Is there a gap in a qutrit chain with the moves 01 ↔ 02 and 21 ↔ 22?

Each site of an infinite chain has the states |0⟩, |1⟩, |2⟩, and H = Σhᵢ, where hᵢ acts on 2 consecutive sites as P₁ + 3P₂ + P₃, with orthogonal projectors on
P₁: |01⟩ − 3|02⟩
P₂: 3|21⟩ − 2|22⟩
P₃: |00⟩
Bound Δ, the infimum of the positive spectrum over all finite defects and domain walls between zero-energy states.

All bounds are rounded outwards (lower ones down, upper ones up). The percentage width comes from the printed bounds.

The moves conserve the count N(1) + N(2). Up to period 3, the repeating pattern on which no term acts is 1.

Upper bounds. H maps a finite defect in such patterns only to other shapes and positions of it, and any positive level among these is at least Δ. A search of hundreds of defects for low levels gave this example:
- …111 0 111… reaches more than 1000 shapes. Keeping 3, 10, 40, 200, 1000 of them, always adding the narrowest neighbour (widths up to 3, 5, 7, 9, 11), and minimizing ⟨H²⟩/⟨H⟩, which ignores zero modes, gives Δ ≤ 0.114, 0.0652, 0.06144, 0.06122, 0.06120.

On 3 sites, h₁+h₂ splits the strings on which it acts into connected classes:
000: 2
001 002: [[11,−3], [−3,19]]/10, eigenvalues 1, 2
010 020 (and 2 more with this spectrum): [[1,−3], [−3,9]]/10, eigenvalues 0, 1
011 012 021 022: [[13,0,−39,0], [0,13,0,−39], [−39,0,387,−180], [0,−39,−180,237]]/130, characteristic polynomial x(x − 1)(10x² − 40x + 3), eigenvalues 0, (20 − √370)/10, 1, (20 + √370)/10
100 (and 1 more with this spectrum): 1
121 122 (and 1 more with this spectrum): [[27,−18], [−18,12]]/13, eigenvalues 0, 3
211 212 221 222: [[27,0,−18,0], [0,27,0,−18], [−18,0,39,−18], [0,−18,−18,24]]/13, characteristic polynomial x(x − 3)(13x² − 78x + 81), eigenvalues 0, (39 − 6√13)/13, 3, (39 + 6√13)/13

Lower bounds. Let εₘ be the least nonzero level of m consecutive terms with open ends. Terms more than 1 apart commute, so their products are ≥ 0, and ‖h‖ ≤ 3. Squaring the block and adding its translates, as Knabe did, then gives Δ ≥ (mεₘ − 3)/(m − 1), which no length below makes positive. More flexibly, a semidefinite program makes Σᵢⱼhᵢhⱼ/(m − |i − j|) − γΣhᵢ/m + Y⊗1 − 1⊗Y ≥ 0 on the block, where Y acts on the excited states of m − 1 terms, within each class of strings that they connect. Over all translates Y cancels and only distant products are missing, so H² ≥ γH and Δ ≥ γ.
m | largest matrix | εₘ ≥ | in the class of | unknowns in Y | γ | seconds
2 | 4 | 0.0764 | 011 | 3 | fails (≈ −0.37) | 0.03
3 | 8 | 0.0641 | 0111 | 23 | 0.0186 | 0.1
4 | 16 | 0.0617 | 01111 | 137 | 0.0558 | 0.4
5 | 32 | 0.0613 | 011111 | 739 | 0.06038 | 1
6 | 64 | 0.0612 | 0111111 | 3823 | 0.06102 | 16
7 | 128 | 0.0612 | 01111111 | – | not run | 0.6
8 | 256 | 0.0611 | 011111111 | – | not run | 2

What mattered at m = 5. Each version of that inequality is limited by a worst block state (uncertified), whose products at distance 0, 1, … add up to about the best γ, in units of its energy. With Y = 0 it has 16, 31, 36, 15, 2% of its energy on successive terms (averaged over degenerate states), whereas Y forces equal shares.
version | % of its energy in the leading parts of h | products by distance | γ
Y = 0 | P₁: 59, P₂: 41 | 1.812, −2.290, 0.158, ≈0, ≈0 | none
no products beyond distance 1 | P₁: 51, P₂: 49 | 1.975, −2.128 | none
full | P₁: 64, P₂: 36 | 1.7226, −1.7751, 0.0994, 0.0122, 0.0013 | 0.06038

So 0.06102 ≤ Δ ≤ 0.06120, a width of 0.29% of the upper bound.